Quantum Max Cut on a 4-regular graph with 9 vertices and 18 edges

On 9 qubits, hᵢⱼ = (1 − SWAPᵢⱼ)/2 projects on a singlet. Bound the top eigenvalue λ of Σ hᵢⱼ over the 18 edges 1–2, 1–4, 1–6, 1–8, 2–3, 2–5, 2–9, 3–4, 3–5, 3–7, 4–5, 4–8, 5–6, 6–7, 6–9, 7–8, 7–9, 8–9.

Bounds are rounded outwards (lower ones down, upper ones up). Percentages come from the printed bounds, and the share of λ that the matching achieves is rounded down.

Any state's score bounds λ from below. A maximum cut, {1,3,5,8,9} | {2,4,6,7}, misses 1–8, 3–5, 6–7, 8–9, and scores 14/2 as a product state. Singlets on the matching 1–8, 2–9, 3–7, 4–5 leave 1/4 on the other edges, and score 4 + 14/4 = 7.5.

From above, a star of d edges has Σh ≤ (d+1)/2, so the positive parts of 2⟨h⟩ − 1 form a fractional matching. Its dual, yᵢ + yⱼ ≥ 1 with y = 1/2 on every vertex, gives λ ≤ (18 + 4.5)/2 = 11.25.

Squares of Hermitian operators are nonnegative, and expand by h² = h and {hᵢⱼ, hᵢₖ} = (hᵢⱼ + hᵢₖ − hⱼₖ)/2. Images are under (2 6)(3 7)(4 8)(5 9).
  (8 − 4h₁₂ − 3(h₂₃ + h₂₅ + h₂₉))² = 64 − 30h₁₂ − 24(h₂₃ + h₂₅ + h₂₉) − 6(h₁₃ + h₁₅ + h₁₉) − 4.5(h₃₅ + h₃₉ + h₅₉), weight 3, 2 images
  (4 − (h₂₃ + h₃₄) − 3h₃₇)² = 16 − 5(h₂₃ + h₃₄) − 12h₃₇ − 0.5h₂₄ − 1.5(h₂₇ + h₄₇), weight 3, 2 images
  (2 − (h₂₅ + h₄₅ + h₅₆))² = 4 − 2(h₂₅ + h₄₅ + h₅₆) − 0.5(h₂₄ + h₂₆ + h₄₆), weight 2, 2 images
  (4 − 2(h₂₅ + h₄₅ + h₅₆) − h₃₅)² = 16 − 7(h₂₅ + h₄₅ + h₅₆) − 4h₃₅ − (h₂₃ + h₃₄ + h₃₆) − 2(h₂₄ + h₂₆ + h₄₆), weight 2, 2 images
  (3 − 2(h₁₄ + h₁₈ + h₄₈))² = 9 − 6(h₁₄ + h₁₈ + h₄₈), weight 15
  (3 − 2(h₃₄ + h₃₅ + h₄₅))² = 9 − 6(h₃₄ + h₃₅ + h₄₅), weight 12, 2 images
The weighted sum is ≥ 0, with constant 2×3×64 + 2×3×16 + 2×2×4 + 2×2×16 + 15×9 + 2×12×9 = 911. Dropping non-edges, each coefficient of −h should reach 90:
  1–2, 1–6: 3×30 = 90
  1–4, 1–8: 15×6 = 90
  2–3, 6–7: 3×24 + 3×5 + 2×1 = 89, short by 1 each
  2–5, 6–9: 3×24 + 2×2 + 2×7 = 90
  2–9, 5–6: 3×24 + 2×2 + 2×7 = 90
  3–4, 7–8: 3×5 + 2×1 + 12×6 = 89, short by 1 each
  3–5, 7–9: 3×4.5 + 2×4 + 12×6 = 93.5
  3–7: 2×3×12 = 72, short by 18
  4–5, 8–9: 2×2 + 2×7 + 12×6 = 90
  4–8: 15×6 = 90
Since h ≤ 1, λ ≤ (911 + 22)/90 < 10.3667.

Diagonalization certifies 9.31847 ≤ λ ≤ 9.31848. Measured from the lower end, the stars are 21% off and these squares 11%. At level k of a hierarchy, a semidefinite program finds the best sum of squares of degree-k polynomials in Paulis or swaps:
  Pauli level 1 (20 moments): λ ≤ 13.3072, 43% off
  swap level 1 (218 moments): λ ≤ 9.6591, 3.7% off
  Pauli level 2 (218 moments, 0.2 s): λ ≤ 9.5535, 2.5% off
  swap level 1 plus products of two edges (887 moments, 2 s): λ ≤ 9.31848, <0.001% off

Uncertified ⟨h⟩ at swap level 1 (in brackets, the top eigenstate), for one edge of each symmetry class: 0.61 (0.63) on 1–2, 0.51 (0.40) on 1–4, 0.42 (0.47) on 2–3, 0.60 (0.63) on 2–5, 0.67 (0.64) on 2–9, 0.60 (0.79) on 3–4, 0.29 (0.16) on 3–5, 0.75 (0.55) on 3–7, 0.54 (0.39) on 4–5, 0.42 (0.54) on 4–8. The relaxation puts 12.318 on the 36 pairs within {1…9}, where a total spin ≥ 1/2 allows (9 − 1)(9 + 3)/8 = 12. That constraint alone gives 9.4810, closing 52% of the gap.

Total spin 9/2 scores 0. For each lower total spin S, the top eigenvalue, and its bound from swap level 1 with ⟨hS²⟩ = S(S+1)⟨h⟩ imposed:
  S = 7/2, irrep [8,1], dimension 9 − 1 = 8: x/2 ≈ 3.440, where x³ − 15x² + 72x − 111 = 0; bound 3.446
  S = 5/2, irrep [7,2], dimension 36 − 9 = 27: 6.099; bound 6.295
  S = 3/2, irrep [6,3], dimension 84 − 36 = 48: 8.111; bound 8.317
  S = 1/2, irrep [5,4], dimension 126 − 84 = 42: 9.318; bound 9.479
Only S = 1/2 has a bound reaching λ.

By the printed squares alone, the matching achieves 7.5/10.3667 ≥ 72.3% of λ.